The first light-hole miniband of a GaAs/AlGaAs superlattice with seven layers in 39 nm

At zero in-plane momentum, a light hole's envelope u(z) has H = −(d/dz) p (d/dz) + V, with p = (38.1/m) meV nm² for a relative mass m. These model layers repeat without end:

layer | material | d (nm) | V (meV) | m
1 | Al0.2Ga0.8As | 4 | 100 | 0.11
2 | GaAs | 8 | 0 | 0.09
3 | Al0.2Ga0.8As | 3.5 | 100 | 0.11
4 | GaAs | 8 | 0 | 0.09
5 | Al0.3Ga0.7As | 2.5 | 150 | 0.12
6 | GaAs | 10 | 0 | 0.09
7 | Al0.1Ga0.9As | 3 | 50 | 0.1

Enclose miniband 1 for all Bloch vectors, in meV.

All bounds are rounded outwards (lower ones down, upper ones up). Widths, gaps and percentages come from the printed bounds.

A free (Neumann) cut lets u jump, so it can only lower the levels. A hard (Dirichlet) one forces u = 0, and can only raise them. Neither leaves any dependence on the Bloch vector. Cutting all seven interfaces leaves boxes with levels V + p(jπ/d)², from j = 0 if free and j = 1 if hard. Here p ≈ 346.4, 423.3, 346.4, 423.3, 317.5, 423.3, 381 and pπ²/d² ≈ 214, 65.3, 279, 65.3, 501, 41.8, 418. Rounded outwards, the free levels start 0, 0 and the hard ones 42, 66.

Cutting through the middles of layers 1, 3 and 5 leaves three wells.

between layers | lowest free levels ≥ | lowest hard levels ≤
1 and 3 | 21.12 | 31.81
3 and 5 | 21.70 | 34.50
5 and 1 | 16.45, 61.25 | 20.38, 77.92

Sorted, these put miniband 1 in [16.45, 20.38] and miniband 2 above 21.12, which proves a gap between them.

Each level is certified by a count. A layer's solution with end values u and w gives ⟨H − E⟩ = a(u² + w²) − 2buw, where q = √(|E − V|/p), a = pq cot qd and b = pq/sin qd (hyperbolic if E < V). Adding these forms gives an exact Schur complement, a cyclic matrix in which neighbouring interfaces couple by −b (the last by +b if u is antiperiodic). So the levels below E number Σ ⌊qd/π⌋, over layers with E > V, plus that matrix's negative pivots (Wittrick–Williams).

By Floquet theory the bottom of miniband 1 is the first periodic level. At E = 17.7, with p and q unrounded in the later columns:

layer | E − V | q | qd | a | b
1 | −82.3 | 0.4875 | 1.950 | 175.815 | 49.044
2 | 17.7 | 0.2045 | 1.636 | −5.636 | 86.745
3 | −82.3 | 0.4875 | 1.706 | 180.349 | 63.403
4 | 17.7 | 0.2045 | 1.636 | −5.636 | 86.745
5 | −132.3 | 0.6455 | 1.614 | 221.877 | 84.995
6 | 17.7 | 0.2045 | 2.045 | −44.405 | 97.287
7 | −32.3 | 0.2912 | 0.873 | 157.768 | 112.180

From the interface before layer 1, the diagonal is 333.583, 170.179, 174.713, 174.713, 216.241, 177.472, 113.363 and the corner entry −112.180. These rounded entries have pivots 334, 163, 129, 143, 164, 133, 0.23, of the same signs as the exact ones, so the count is 0 + 0 = 0 and the bottom is above 17.7.

The top of miniband 1 is the first antiperiodic level. At E = 17.89:

layer | E − V | q | qd | a | b
1 | −82.11 | 0.4869 | 1.948 | 175.644 | 49.102
2 | 17.89 | 0.2056 | 1.645 | −6.432 | 87.263
3 | −82.11 | 0.4869 | 1.704 | 180.187 | 63.463
4 | 17.89 | 0.2056 | 1.645 | −6.432 | 87.263
5 | −132.11 | 0.6451 | 1.613 | 221.758 | 85.040
6 | 17.89 | 0.2056 | 2.056 | −45.852 | 98.366
7 | −32.11 | 0.2903 | 0.871 | 157.595 | 112.260

From the interface before layer 1, the diagonal is 333.239, 169.212, 173.755, 173.755, 215.326, 175.906, 111.743 and the corner entry 112.260. These rounded entries have pivots 333, 162, 127, 142, 162, 131, −0.19, of the same signs as the exact ones, so the count is 0 + 1 = 1 and the top is below 17.89.

Bisecting on the same count gives the levels for each choice of cut:

cut at | bottom ≥ | top ≤ | excess over the last row's width | time
every interface | 0 | 42 | 2.4×10⁴% | –
every barrier | 16.45 | 20.38 | 2172% | 0.3 s
middle of layer 1 only | 17.611 | 18.102 | 184% | 0.1 s on average
middle of layer 2 only | 17.708 | 17.886 | 2.9% | –
middle of layer 3 only | 17.673 | 17.930 | 49% | –
middle of layer 4 only | 17.512 | 18.266 | 336% | –
middle of layer 5 only | 16.62 | 19.93 | 1813% | –
middle of layer 6 only | 15.98 | 23.46 | 4224% | –
middle of layer 7 only | 13.49 | 21.34 | 4438% | –
no cut | 17.709 | 17.882 | – | 0.1 s

The free cut in layer 5 loses about 1.1 at the bottom. Adding γu² just after it and subtracting γu² just before it changes nothing in the uncut crystal, but makes the bound 17.306 at γ = 46, 17.709 at γ = 91 and −4.801 at γ = 180 meV nm. These γ are chosen from the uncut crystal's edge state, as about half, once and twice its p(du/dz)/u ≈ 91.4 there.

With no cut, the bottom is also at most 17.710 and the top at least 17.881, so the width lies in [0.171, 0.173]. Miniband 2 starts in [23.532, 23.533], so the gap above lies in [5.650, 5.652].